The bottom of a frustrated band on an infinite decorated chain of four sites per cell

The operator cᵢ† puts a particle on site i. H is the sum of h over all shifts of the site numbers by multiples of 4. Enclose the lowest one-particle energy E₀ for
  (a) h = (c₁†c₂ + 2c₂†c₃ + c₂†c₄ + 2c₂†c₅ + c₃†c₄ − c₄†c₇ + 2c₄†c₈ + h.c.) + 2c₂†c₂ + 2c₃†c₃ + c₄†c₄
  (b) h = (−c₁†c₂ + c₂†c₃ + c₂†c₄ − 2c₂†c₅ + c₃†c₄ + c₄†c₇ − c₄†c₈ + h.c.) + c₁†c₁ − c₂†c₂ + c₃†c₃ + c₄†c₄
  (c) h = (−c₁†c₂ + c₂†c₃ + c₂†c₄ − c₂†c₅ − c₃†c₄ + c₄†c₇ + c₄†c₈ + h.c.)
  (d) h = (−c₁†c₂ − 2c₂†c₃ − 2c₂†c₄ − c₂†c₅ − c₃†c₄ + 2c₄†c₇ + 2c₄†c₈ + h.c.) + 2c₁†c₁ + c₂†c₂ + c₄†c₄

Bounds are rounded outwards (lower ones down, upper ones up). Percentages come from the rounded numbers as printed.

(a) For amplitudes that gain a phase z = exp(ik) per cell, H becomes
  [0, 1 + 2z⁻¹, 0, 0]
  [1 + 2z, 2, 2, 1]
  [0, 2, 2, 1 − z⁻¹]
  [0, 1, 1 − z, 1 + 2z + 2z⁻¹]
Making every hopping negative can only lower E₀, as replacing ψ by |ψ| shows. The least ratio Hψ/ψ of any positive ψ is then a lower bound (Barta). With all hoppings negative and z = 1, (2, 3, 3, 6) goes to (−9, −12, −12, −27), so E₀ ≥ −9/2 = −4.5.

With the true signs, and x = cos k in [−1, 1], the leading minors of H + 3.8 are
  3.8
  −4x + 17.04 ≥ 13.04, least at x = 1
  −23.2x + 83.632 ≥ 60.432, least at x = 1
  −100.8x² + 250.048x + 360.5136 ≥ 9.6656, least at x = −1
The last is never negative and the others are positive, so by Sylvester's criterion E₀ ≥ −3.8. But det(H + 3.7) = −99.2x² + 225.872x + 323.0211 is −2.0509 at x = −1, so a level lies below −3.7.

Hence −3.8 ≤ E₀ ≤ −3.7, a gap of 2.0% of the upper bound's depth below the spectrum's mean (at 5/4). Numerically (uncertified) E₀ ≈ −3.7185, so the lower bound has 82% of the slack.

(b) Now H(z) is
  [1, −1 − 2z⁻¹, 0, 0]
  [−1 − 2z, −1, 1, 1]
  [0, 1, 1, 1 + z⁻¹]
  [0, 1, 1 + z, 1 − z − z⁻¹]
With all hoppings negative and z = 1, (5, 8, 4, 6) goes to (−19, −33, −16, −22), so E₀ ≥ −33/8 ≥ −4.13.

With the true signs, the leading minors of H + 3.5 are
  4.5
  −4x + 6.25 ≥ 2.25, least at x = 1
  −18x + 23.625 ≥ 5.625, least at x = 1
  44x² − 123.75x + 82.5625 ≥ 2.8125, least at x = 1
So E₀ ≥ −3.5. But det(H + 3.4) = 43.2x² − 111.888x + 66.6016 is −2.0864 at x = 1, so a level lies below −3.4.

Hence −3.5 ≤ E₀ ≤ −3.4, a gap of 2.6% of the upper bound's depth below the spectrum's mean (at 1/2). Numerically E₀ ≈ −3.4453, so the lower bound has 55% of the slack.

(c) Now H(z) is
  [0, −1 − z⁻¹, 0, 0]
  [−1 − z, 0, 1, 1]
  [0, 1, 0, −1 + z⁻¹]
  [0, 1, −1 + z, z + z⁻¹]
With all hoppings negative and z = 1, (1, 2, 2, 3) goes to (−4, −7, −8, −12), so E₀ ≥ −4.

With the true signs, the leading minors of H + 3.8 are
  3.8
  −2x + 12.44 ≥ 10.44, least at x = 1
  −7.6x + 43.472 ≥ 35.872, least at x = 1
  −19.2x² + 94.544x + 118.2736 ≥ 4.5296, least at x = −1
So E₀ ≥ −3.8. But det(H + 3.7) = −18.8x² + 86.506x + 101.8761 is −3.4299 at x = −1, so a level lies below −3.7.

Hence −3.8 ≤ E₀ ≤ −3.7, a gap of 2.7% of the upper bound's depth below the spectrum's mean (at 0). Numerically E₀ ≈ −3.7448, so the lower bound has 55% of the slack.

(d) Now H(z) is
  [2, −1 − z⁻¹, 0, 0]
  [−1 − z, 1, −2, −2]
  [0, −2, 0, −1 + 2z⁻¹]
  [0, −2, −1 + 2z, 1 + 2z + 2z⁻¹]
With all hoppings negative and z = 1, (2, 5, 6, 9) goes to (−6, −29, −37, −55), so E₀ ≥ −37/6 ≥ −6.17.

With the true signs, the leading minors of H + 6 are
  8
  −2x + 54 ≥ 52, least at x = 1
  −12x + 292 ≥ 280, least at x = 1
  −56x² + 1438x + 1518 ≥ 24, least at x = −1
So E₀ ≥ −6. But det(H + 5.9) = −55.2x² + 1377.856x + 1407.4521 is −25.6039 at x = −1, so a level lies below −5.9.

Hence −6 ≤ E₀ ≤ −5.9, a gap of 1.4% of the upper bound's depth below the spectrum's mean (at 1). Numerically E₀ ≈ −5.9526, so the upper bound has 53% of the slack.